Lower bounds from smaller clusters, for charges (+2, −1, −1, −1) of masses (∞, 5, 1, 1) in a plane

Four point charges move in a continuous plane, with H = Σ pᵢ²/2mᵢ + Σᵢ<ⱼ qᵢqⱼ/rᵢⱼ and ħ = 1. Particles 1 to 4 have charges +2, −1, −1, −1 and masses ∞, 5, 1, 1. E is the bottom of the spectrum, with identical particles symmetric in space. Labels such as 12 name groups of particles. Bound E by splitting H.

Bounds are rounded outwards (lower ones down, upper ones up). Gaps, and percentages of them, come from the printed numbers.

If H is split into pieces, E is at least the sum of their ground energies. An attraction −g/r with kinetic energy νk²/2, where the momentum k is conjugate to the separation, has the ground energy −2g²/ν. An isolated pair has ν = 1/mᵢ + 1/mⱼ:
attracting pairs | g | ν | energy alone
12 | 2 | 0.2 | −40
13, 14 | 2 | 1 | −8

Drop the repulsions (23, 24, 34) and divide each particle's kinetic energy equally among its attractions. Rounded down, the pairs get ν₁₂ = 0.2; ν₁₃ = ν₁₄ = 1, so E ≥ −2[4/0.2 + 2 × 4/1] = −56.00. Letting each k mix in the other particles' momenta was found to gain under 2%.

A triple can also keep part of a repulsion. Each takes a positive part of the kinetic form, which fixes its three ν (rounded here, with their shares of the isolated values; the rest of each is spent in triples that lack that pair). Its energy is at least inf (hφ)/φ for its Hamiltonian h and any φ > 0 (Barta). Here log φ is a polynomial of 255 terms in compactified distances, and Bernstein expansions verify the infimum. With optimized shares:
123 (and likewise 124): potential −1/r₁₂ − 1.14/r₁₃ + 1/r₂₃, with ν₁₂ = 0.10000 (50%), ν₁₃ = 0.30806 (31%), ν₂₃ = 0.38777 (32%). Its pair 12 alone would have −20.00, and the triple is above −20.319.
134: potential −0.86/r₁₃ − 0.86/r₁₄ + 1/r₃₄, with ν₁₃ = 0.6907 (69%), ν₁₄ = 0.6907 (69%), ν₃₄ = 1.3408 (67%). Its pair 13 alone would have −2.142, and the triple is above −2.233.
So E ≥ −2 × 20.319 − 2.233 ≥ −42.88.

From above, 200 correlated Gaussians give E ≤ −42.46, in ball arithmetic. Relative to that energy:
pieces | E ≥ | gap | seconds
pairs, equal shares | −56.00 | 32% | –
triples | −42.88 | 0.99% | 59
Thus −42.88 ≤ E ≤ −42.46, from the row for triples. Triples close 97% of the gap that pairs leave.

The rest is uncertified. The triples' own trial energies add up to −42.63, so up to about 60% of their gap comes from bounding them, and the rest from the splitting. With the repulsions dropped, the best triples would give about −56.0. In the Gaussian state the repulsion is 5.94 (23, 24) and 1.30 (34), or 53% of the pairs' gap of 13.54. Each triple's mean in that state exceeds its bound. The last column is the loss, relative to |E|, of the best splitting without that triple and its copies.
triple | mean | excess, over all copies | loss without it
123 (×2) | −20.161 | 0.316 | 22%
134 | −2.148 | 0.085 | 4.1%

The relaxations' optimal ⟨1/r⟩, beside the Gaussian state's:
pairs | coupling | triples' optimum | Gaussians
12 | −2 | 40 | 39.8
13, 14 | −2 | 3.2 | 3.14
23, 24 | +1 | 2.9 | 2.97
34 | +1 | 1.1 | 1.30